Bounds on the spin states of two spin-3/2 ions joined by a ligand at 135°

The cluster has eight orbitals and 10 electrons, with model parameters in eV:
- ions A and B: orbitals d₁, d₂ and d₃ at ε = −2; U = 3, J = 0.5
- ligand L: orbitals x and y at ε = −6; U = 4, J = 1.2
Each atom has Σ εᵢnᵢ + U Σ nᵢ↑nᵢ↓, plus Kanamori's (U − 5J/2)nᵢnⱼ − 2J Sᵢ·Sⱼ + J(c†ᵢ↑c†ᵢ↓cⱼ↓cⱼ↑ + h.c.) for each pair of its orbitals. The hopping −t Σσ (c†ᵢσ cⱼσ + h.c.) has t = 0.55 for A(d₁)–L(x); t = −0.55 for B(d₁)–L(x); t = 0.23 for A(d₁)–L(y) and B(d₁)–L(y).

E(S) is this finite model's lowest energy with total spin S, measured from −15 eV, the rounded minimum without hopping. Which spin is lowest, and how much of the Hilbert space does a proof need?

Bounds are rounded outwards (lower ones down, upper ones up, after a tiny safety margin that can shift even round values). Differences and percentages come from the printed numbers, and those marked ≤ are rounded up.

Write n(s) for an atom with n electrons and spin s. The atomic multiplets used below are
- A and B: 2(1) at −2.5; 2(0) at −1.5; 3(3/2) at −1.5; 3(1/2) at 0; 4(1) at 3.5; 4(0) at 4.5
- L: 2(1) at −11.6; 2(0) at −9.2 and −6.8; 3(1/2) at −12; 4(0) at −12

Sort the states of spin S into classes by the multiplet on each atom, merging classes that differ by a symmetry of the bond pattern. If a state's parts have lengths xₖ, then ⟨H⟩ ≥ Σ fₖxₖ² − 2Σ τₖₗxₖxₗ, where fₖ is class k's atomic energy and τₖₗ, for l < k, is the norm of the hopping between two classes. So this comparison matrix's lowest eigenvalue bounds E(S) from below. H also conserves the parity of the electron count in each of {A(d₁), L(x), L(y), B(d₁)}, A(d₂), A(d₃), B(d₂) and B(d₃), so each parity sector can have its own matrix, and E(S) is at least the least of their bounds. Numerically a lowest state lies in (even, odd, odd, odd, odd) for S = 0 and 3. There the matrix has 13 classes for S = 0 and three classes for S = 3.

class | A L B | f | τ to earlier rows, S = 0 | τ to earlier rows, S = 3 | x² at the bound, S = 0 | true weight
1 | 3(3/2) 4(0) 3(3/2) | 0 | – | – | 0.971 | 0.972
2 | 3(1/2) 4(0) 3(1/2) | 3 | – | no such state | <10⁻⁵ | <10⁻⁵
3 | 4(1) 4(0) 2(1) | 4 | – | no such state | 0.0008 | 0.0004
4 | 4(1) 3(1/2) 3(3/2) | 5 | 0.843 to 1, 0.688 to 3 | 0.843 to 1 | 0.028 | 0.027
5 | 4(0) 4(0) 2(0) | 6 | – | no such state | <10⁻⁵ | <10⁻⁵
6 | 4(1) 3(1/2) 3(1/2) | 6.5 | 0.843 to 2, 0.487 to 3 | no such state | 0.00002 | <10⁻⁵
7 | 4(0) 3(1/2) 3(1/2) | 7.5 | 0.843 to 2, 0.843 to 5 | no such state | <10⁻⁵ | <10⁻⁵
8 | 4(1) 2(1) 4(1) | 10.4 | 0.487 to 4, 0.688 to 6 | 0.843 to 4 | 0.00006 | 0.00003
9 | 4(1) 2(1) 4(0) | 11.4 | 0.596 to 6, 0.596 to 7 | no such state | <10⁻⁵ | <10⁻⁵
10 | 4(1) 2(0) 4(1) | 12.8 | 0.688 to 4, 0.487 to 6 | no such state | 0.00008 | 0.00008
11 | 4(0) 2(0) 4(0) | 14.8 | 0.843 to 7 | no such state | <10⁻⁵ | <10⁻⁵
12 | 4(1) 2(0) 4(1) | 15.2 | 0.688 to 4, 0.487 to 6 | no such state | 0.00006 | 0.00003
13 | 4(0) 2(0) 4(0) | 17.2 | 0.843 to 7 | no such state | <10⁻⁵ | <10⁻⁵

With their entries unrounded, the matrices' lowest eigenvalues are at least −0.14402 and −0.14013. Next, keep all states below a cut in f. Alone they give an upper bound. Keeping their coupling to the rest, whose own block is replaced by floors from its comparison matrix, gives a lower bound. For S = 0 the cuts keep 1, 1, 95, 443 and 817 of 1176 states. The last row is a verified diagonalization, and the others took 22 s in all.

method | E(0) | E(1) | E(2) | E(3)
classes by charge alone | ≥ −0.28795 | ≥ −0.28795 | ≥ −0.21878 | ≥ −0.14093
classes by multiplet | ≥ −0.14502 | ≥ −0.15854 | ≥ −0.15864 | ≥ −0.14093
classes by multiplet and parity | ≥ −0.14402 | ≥ −0.15207 | ≥ −0.15232 | ≥ −0.14013
cut at 1 eV | [−0.145, 0.001] | [−0.153, 0.001] | [−0.153, 0.001] | [−0.141, 0.001]
cut at 3 eV | [−0.145, 0.001] | [−0.153, 0.001] | [−0.153, 0.001] | [−0.141, 0.001]
cut at 6 eV | [−0.14163, −0.13984] | [−0.14309, −0.13959] | [−0.14182, −0.13908] | [−0.13925, −0.13833]
cut at 10 eV | [−0.14160, −0.13985] | [−0.14121, −0.13960] | [−0.14043, −0.13909] | [−0.13925, −0.13833]
cut at 16 eV | [−0.14160, −0.14159] | [−0.14121, −0.14120] | [−0.14043, −0.14042] | [−0.13925, −0.13924]
all states | [−0.141597, −0.141596] | [−0.141206, −0.141205] | [−0.140421, −0.140420] | [−0.139241, −0.139240]

For S = 0 the multiplet bound in the sector shown misses the last row's upper end by 0.002424 eV, or 1.7% of |E(0)|, which measures the gain from hopping. Making the true state's couplings between classes all negative changes nothing, so the slack comes from its parts not attaining the norms and floors. The ground state is a singlet, and the triplet is 0.390 to 0.392 meV higher. Given its upper bound, the rows down to the cut at 10 eV already exclude the other spins shown. Comparing the bounds by multiplet and parity with each other would wrongly favour S = 2. Successive intervals from S = 0 are in the ratio 1 : 2.01 : 3.02, where a Heisenberg coupling gives 1 : 2 : 3 and pure double exchange gives equal ones.

With every hopping scaled, the bound by multiplet and parity and a numerical eigenvector give these brackets.

factor | E(0) | E(1) | E(2) | E(3) | width/|E(0)|
0.25 | [−0.00890, −0.00888] | [−0.00893, −0.00888] | [−0.00893, −0.00887] | [−0.00888, −0.00887] | ≤0.23%
0.5 | [−0.03566, −0.03550] | [−0.03614, −0.03547] | [−0.03616, −0.03542] | [−0.03541, −0.03535] | 0.45%
1.5 | [−0.329, −0.317] | [−0.374, −0.315] | [−0.374, −0.311] | [−0.3100, −0.3058] | 3.8%
2 | [−0.596, −0.559] | [−0.754, −0.554] | [−0.738, −0.543] | [−0.539, −0.527] | 6.6%